When do the charges 2 and −5 bind the state (1,2,0)?

An electron in ℝ³ has H = −½Δ − 2/r_A + 5/r_B in atomic units, with A and B fixed R apart. In ξ = (r_A+r_B)/R and η = (r_B−r_A)/R, that state has axial angular momentum m = 0, one node in ξ and 2 nodes in η. We enclose the critical distance R* beyond which its energy E is negative.

Bounds are rounded outwards (lower ones down, upper ones up). Gaps and percentages come from the printed bounds, and the last table's shares are rounded down.

Far apart it is A's n = 4 parabolic state with n₁ = 1 and n₂ = 2, and E ≈ −1/8 + 5/R + 15/R², whose first two terms cancel at R = 40. By scaling, a level once bound stays so as R grows. At zero energy, 2r_Ar_B·H splits into X = −∂(ξ²−1)∂ + 3Rξ and Y = −∂(1−η²)∂ − 7Rη. The state is bound exactly when X's second eigenvalue α and Y's third β have α + β < 0.
Put κ² = 6R and x = κ(ξ−1). Expand in Laguerre functions, f = e^(−x/2) Σ cₖLₖ(x). X is the diagonal κ(2k+1) + κ²/2 + ¼, plus D†D with D = x d/dx + ½. D†D is a sum of squares, Σ ¼[k·cₖ₋₁ − (k+1)cₖ₊₁]². On series Σ (2l+1)uₗPₗ(η) of Legendre polynomials, Y has the form Σ [(2l+1)(l²+l−7R)uₗ² + 7R(l+1)(uₗ−uₗ₊₁)²]. Dropping squares lowers every eigenvalue, setting coefficients to zero raises it, and the negative pivots of Gaussian elimination count a form's negative eigenvalues. Forms are shown rounded, but their pivots come from the exact ones.

Take κ = 15.2, so R = 2888/75, and drop the squares that reach k ≥ 3 or l ≥ 13. X − 160 leaves a tail ≥ 62.1 and
−29.03c₀² + 1.37c₁² + 31.77c₂² + 0.25c₁² + 0.25(c₀ − 2c₂)²,
with the pivots −28.8 (c₀), 1.62 (c₁), 32.8 (c₂), so α ≥ 160. Y + 160 leaves a tail ≥ 72.4 and this matrix:
l | diagonal | to l+1 | pivot
0 | 160 | −269.5 | 160
1 | 486 | −539.1 | 31.9
2 | 830 | −808.6 | −8279
3 | 1204 | −1078 | 1283
4 | 1620 | −1348 | 714
5 | 2090 | −1617 | −454
6 | 2626 | −1887 | 8384
7 | 3240 | −2156 | 2815
8 | 3944 | −2426 | 2292
9 | 4750 | −2695 | 2183
10 | 5670 | −2965 | 2341
11 | 6716 | −3235 | 2961
12 | 4396 | – | 863
With 2 negative pivots, β ≥ −160, so R* ≥ 2888/75.

Take κ = 16, so R = 128/3, and zero the coefficients with k ≥ 3 or l ≥ 13. X − 178 leaves the form
−33.75c₀² − 1.75c₁² + 30.25c₂² + 0.25c₁² + 0.25(c₀ − 2c₂)² + 0.25(2c₁)² + 0.25(3c₂)²,
with the pivots −33.5 (c₀), −0.500 (c₁), 33.5 (c₂), so α < 178. Y + 178 leaves this matrix:
l | diagonal | to l+1 | pivot
0 | 178 | −298.7 | 178
1 | 540 | −597.3 | 38.9
2 | 920 | −896 | −8260
3 | 1330 | −1195 | 1427
4 | 1782 | −1493 | 782
5 | 2288 | −1792 | −564
6 | 2860 | −2091 | 8556
7 | 3510 | −2389 | 2999
8 | 4250 | −2688 | 2346
9 | 5092 | −2987 | 2013
10 | 6048 | −3285 | 1616
11 | 7130 | −3584 | 452
12 | 8350 | – | −20090
With 3 negative pivots, β < −178, so R* < 128/3.

With R tuned, longer cuts close in on R*:
Laguerre terms | Legendre terms | R* ≥ | R* < | gap/R* | time
3 | 4 | 14.6 | none | – | 10 ms
3 | 7 | 22.9 | none | – | 10 ms
3 | 10 | 36.0 | 51.8 | 38% | 10 ms
3 | 13 | 40.0 | 41.8 | 4.4% | 10 ms
4 | 16 | 41.353 | 41.365 | 0.029% | 10 ms
4 | 19 | 41.3610 | 41.3621 | 0.0027% | 20 ms
6 | 19 | 41.362000 | 41.362018 | 4.4×10⁻⁵% | 20 ms
The estimate 40 was 3.3% too small.

Past 41.4, separation at E < 0 encloses the energy:
R | E | share of −1/8, at least | large-R series
45 | [−0.0116, −0.00986] | 7.8% | −0.00648
54 | [−0.0290, −0.0289] | 23% | −0.0273
66 | [−0.0467, −0.0466] | 37% | −0.0458
83 | [−0.0630, −0.0629] | 50% | −0.0626
120 | [−0.0824, −0.0823] | 65% | −0.0823
210 | [−0.101, −0.100] | 80% | −0.101